Ground state of 26 particles with the Riesz repulsion 1/r² in a 2D harmonic trap

26 identical classical particles move in 2 dimensions, each with the energy U = ρ²/2 at distance ρ from the centre. Each of the 325 pairs adds v = 1/r², with r the straight-line distance. Enclose the lowest energy E₀ over all configurations.

Bounds are rounded outwards (lower ones down, upper ones up). Gaps come from the printed bounds.

The tangent in r² at r = 2.69 gives v ≥ 0.27639 − 0.019099r² (rounded outwards). As Σ_pairs r² ≤ 26 Σρ², each particle is left with U − 0.496574ρ² ≥ 0, and E₀ ≥ 89.8. A regular 26-gon at ρ = 2.74 has the distances 0.661, 1.311, 1.943, 2.547, 3.113, 3.634, 4.102, 4.51, 4.852, 5.124, 5.321, 5.44, 5.48. Unrounded, they give v = 2.292, 0.5814, 0.2648, 0.1542, 0.1032, 0.07573, 0.05944, 0.04917, 0.04247, 0.03809, 0.03532, 0.03379, 0.03330, with U = 3.7538, so E₀ ≤ 195.1.

The best of 600 numerical descents (one mirror line), with its particles grouped by ρ, and with distances and energies from the unrounded positions:
particles | ρ | azimuths φ (°) | nearest r | ΣU | Σv within
4 | 0.74 to 0.77 | 27 116 207 299 | 1.06 to 1.07 | 1.130 | 4.426
9 | 1.65 to 1.86 | 27 68 108 149 187 227 266 306 346 | 1.09 to 1.18 | 13.859 | 9.697
13 | 2.79 to 3.01 | 0 27 55 82 110 137 165 194 221 249 277 305 332 | 1.15 to 1.3 | 53.690 | 10.970
Pairs between rows add 14.265 (1 with 2), 6.778 (1 with 3), 22.544 (2 with 3). The total, verified and rounded up, gives E₀ ≤ 137.359.

Let K(x, x′) = Σ_m K_m(ρ, ρ′) cos m(φ − φ′). If each K_m is a positive semidefinite form in a few functions of ρ, then Σ_ij K, with i = j included, is a sum of squares. Subtracting it and sharing the one-body terms among the pairs gives E₀ ≥ 325 min [v − 2K(x, x′) + W(x) + W(x′)] with W = [U − K(x, x)]/25. With functions adapted to the trial configuration above, a semidefinite program picks K at sampled positions, and the minimum is then bounded rigorously on small cells, and far out by the growth of U. Its dual, the relaxed optimum, is a pair distribution that no configuration need have. The table gives its (uncertified) particle count and mean ρ in zones cut midway between the rows above. Gaps are relative to 26a|v′(a)| = 38.6, with a = 1.16 the median nearest distance.
functions for m = 0, 1, … | relaxed optimum | lower bound | gap | seconds
4 2 2 1 1 | 3.86 at 0.73, 15.62 at 1.91, 6.52 at 2.78 | 119.0 | 48% | 4.5
5 3 2 2 2 1 1 1 | 7.27 at 1, 6.1 at 2, 12.63 at 2.64 | 126.7 | 28% | 4.2
6 5 4 4 3 3 2 2 1 1 1 1 | 3 at 0.66, 8.78 at 1.57, 14.22 at 2.76 | 135.46 | 4.9% | 5.5
8 7 6 6 5 5 4 4 3 3 3 2 2 2 1 1 1 | 3.86 at 0.74, 9.02 at 1.74, 13.12 at 2.86 | 137.018 | 0.88% | 10
11 9 9 8 8 7 7 6 6 5 5 5 4 4 3 3 3 2 2 2 1 1 1 | 3.71 at 0.73, 9.21 at 1.74, 13.08 at 2.86 | 137.128 | 0.60% | 36

A harmonic costs nothing on a thin ring where its own sum vanishes. On the trial's largest row, the unrounded angles give Σ_ij cos m(φ − φ′) = 0.004, 0.0002, 0.0002, 0.02, 0.01, 0.0008, 0.002, 0.02, 0.11, 0.0005, 0.01, 0.51, 167.16, 0.75 for m = 1 to 14. Of the best kernel's gap of 0.231 (with shares from unrounded values), 20% is the trial's Σ_ij K, led by m = 4 (6%), m = 9 (4%) and m = 13 (3%). Passing from sampled positions to whole cells loses 53%, and the rest is pairs above the minimum.

The number n of particles with ρ < 1.1875 is 4 in the trial and 3.71 in the best kernel's relaxed optimum. Once n is fixed, pairs with two, one or no particles there can have separate minima. For n = 4 a new kernel gives 6 × 0.425082 + 88 × 0.422273 + 231 × 0.421804 ≥ 137.147. One more kernel is made for n = 0 to 3 together and one for n = 5 to 26 together (113 s in all), and each n takes the best bound from any kernel, the earlier ones included:
n | E, at least
0 to 1 | 137.360
2 | 137.279
3 | 137.187
4 | 137.147
5 | 137.233
6 | 137.339
7 to 26 | 137.445
Bounds above 137.359 rule out all but n = 2 to 6 for a ground state. In all, 137.147 ≤ E₀ ≤ 137.359, a gap of 0.55% against the tangent's 123%.